The magnetization curve of the spin-1 Heisenberg two-leg ladder with single-ion anisotropy and biquadratic exchange

Each cell n ∈ ℤ has spins aₙ and bₙ of length 1 (ħ = 1), and

H = H₀ − h Sᶻ_total, with H₀ = Σₙ [aₙ·aₙ₊₁ + bₙ·bₙ₊₁ + 0.25 aₙ·bₙ − 0.25 [(aᶻₙ)² + (bᶻₙ)² + (aₙ·aₙ₊₁)² + (bₙ·bₙ₊₁)²]].

Bound M, the ground state's Sᶻ per cell, for h ≥ 0.

Bounds on energies, M and h are rounded outwards (lower ones down, upper ones up). Widths come from the printed bounds.

Let e(h) be the ground-state energy per cell. At h = 1.6, the translates of

K = a₁·a₂ + b₁·b₂ + 0.125 a₁·b₁ + 0.125 a₂·b₂ − 0.125 (aᶻ₁)² − 0.125 (aᶻ₂)² − 0.125 (bᶻ₁)² − 0.125 (bᶻ₂)² − 0.25 (a₁·a₂)² − 0.25 (b₁·b₂)² − 0.8 aᶻ₁ − 0.8 aᶻ₂ − 0.8 bᶻ₁ − 0.8 bᶻ₂

add up to H. The lowest sectors of K begin at −3.918 for total Sᶻ = −1 (16 states), −6.3651 for 0 (19), −5.518 for 1 (16) and −4.482 for 2 (10). So e(1.6) ≥ −6.366.

Below, L ≤ e comes in the same way from clusters of up to seven spins, with optimized weights. These are separate certificates, which are not printed, and L(1.6) = −5.015 improves on the bound from K. A matrix-product state with ⟨H₀⟩ ≤ ε and magnetization m (both rounded safely) gives e ≤ U = ε − hm, rounded up. Reversing all spins shows that M ≥ 0 for h > 0. A ground state at h is a trial state at h′, so (h′ − h)M ≤ U(h) − L(h′), and the best h′ on each side gives the last column. A cluster certificate proves M = 2 for h > 4.251.

h | ε | m | U | L | proved M
0 | −4.5422 | 0 | −4.5422 | −4.792 | within ±0.30
0.4 | −4.5422 | 0 | −4.5422 | −4.802 | 0 to 0.40
0.8 | −4.5422 | 0 | −4.5422 | −4.837 | 0 to 0.54
1.2 | −4.2919 | 0.2694 | −4.6151 | −4.904 | 0 to 0.66
1.6 | −4.1261 | 0.3878 | −4.7465 | −5.015 | 0 to 0.78
2 | −3.9012 | 0.5126 | −4.9264 | −5.179 | 0.07 to 0.90
2.4 | −3.5989 | 0.6498 | −5.1584 | −5.4 | 0.21 to 1.00
2.8 | −3.1908 | 0.8064 | −5.4487 | −5.675 | 0.36 to 1.14
3.2 | −2.6263 | 0.9941 | −5.8074 | −6.001 | 0.52 to 1.31
3.6 | −1.8017 | 1.236 | −6.2513 | −6.357 | 0.72 to 1.51
4 | −0.4637 | 1.5867 | −6.8105 | −6.852 | 1.13 to 1.85
4.4 | 1.25 | 2 | −7.55 | −7.55 | 2

The trial states stay at m ≈ 0 from h = 0 to 0.8, but with U − L up to 0.2948 there, M is held only loosely. The trial state at h = 0 has, averaged over n, ⟨aₙ·aₙ₊₁⟩ = −1.343, ⟨bₙ·bₙ₊₁⟩ = −1.343, ⟨aₙ·bₙ⟩ = −0.771, ⟨(aᶻₙ)²⟩ = 0.823, ⟨(bᶻₙ)²⟩ = 0.823, ⟨(aₙ·aₙ₊₁)²⟩ = 2.506 and ⟨(bₙ·bₙ₊₁)²⟩ = 2.506.

At h = 0.4, the rows 0 and 1.6 give (−4.792 + 4.5422)/0.4 ≤ M ≤ (−4.5422 + 5.015)/1.2. That interval depends on the cluster (a run of sites in the order a₁, b₁, a₂, …) as follows.

best of up to three clusters of each length, by the sum of both L | L(0) | L(1.6) | M(0.4) | width, as a part of saturation | time
a₁…b₂ | −6.366 | −6.366 | 0 to 1.52 | 76% | 0.07 s
a₁…a₃ | −5.561 | −5.722 | 0 to 0.99 | 50% | 0.3 s
a₁…b₃ | −4.806 | −5.091 | 0 to 0.46 | 23% | 1 s
first table (up to 7 spins) | −4.792 | −5.015 | 0 to 0.40 | 20% | 4 s

The rounded table can't prove an exactly flat plateau, but it limits how wide one can be. A state of magnetization M has ⟨H₀⟩ ≥ L + hM for every row of the first table. To be a ground state it must lie at or below every trial energy, which is possible only between the fields listed here for chosen values of M.

M | ⟨H₀⟩ ≥ | lowest h | highest h
0 | −4.792 | 0 | (−4.1261 + 4.792)/0.3878 ≤ 1.72
1 | −2.757 | (−2.757 + 3.5989)/(1 − 0.6498) ≥ 2.40 | (−0.4637 + 2.757)/(1.5867 − 1) ≤ 3.91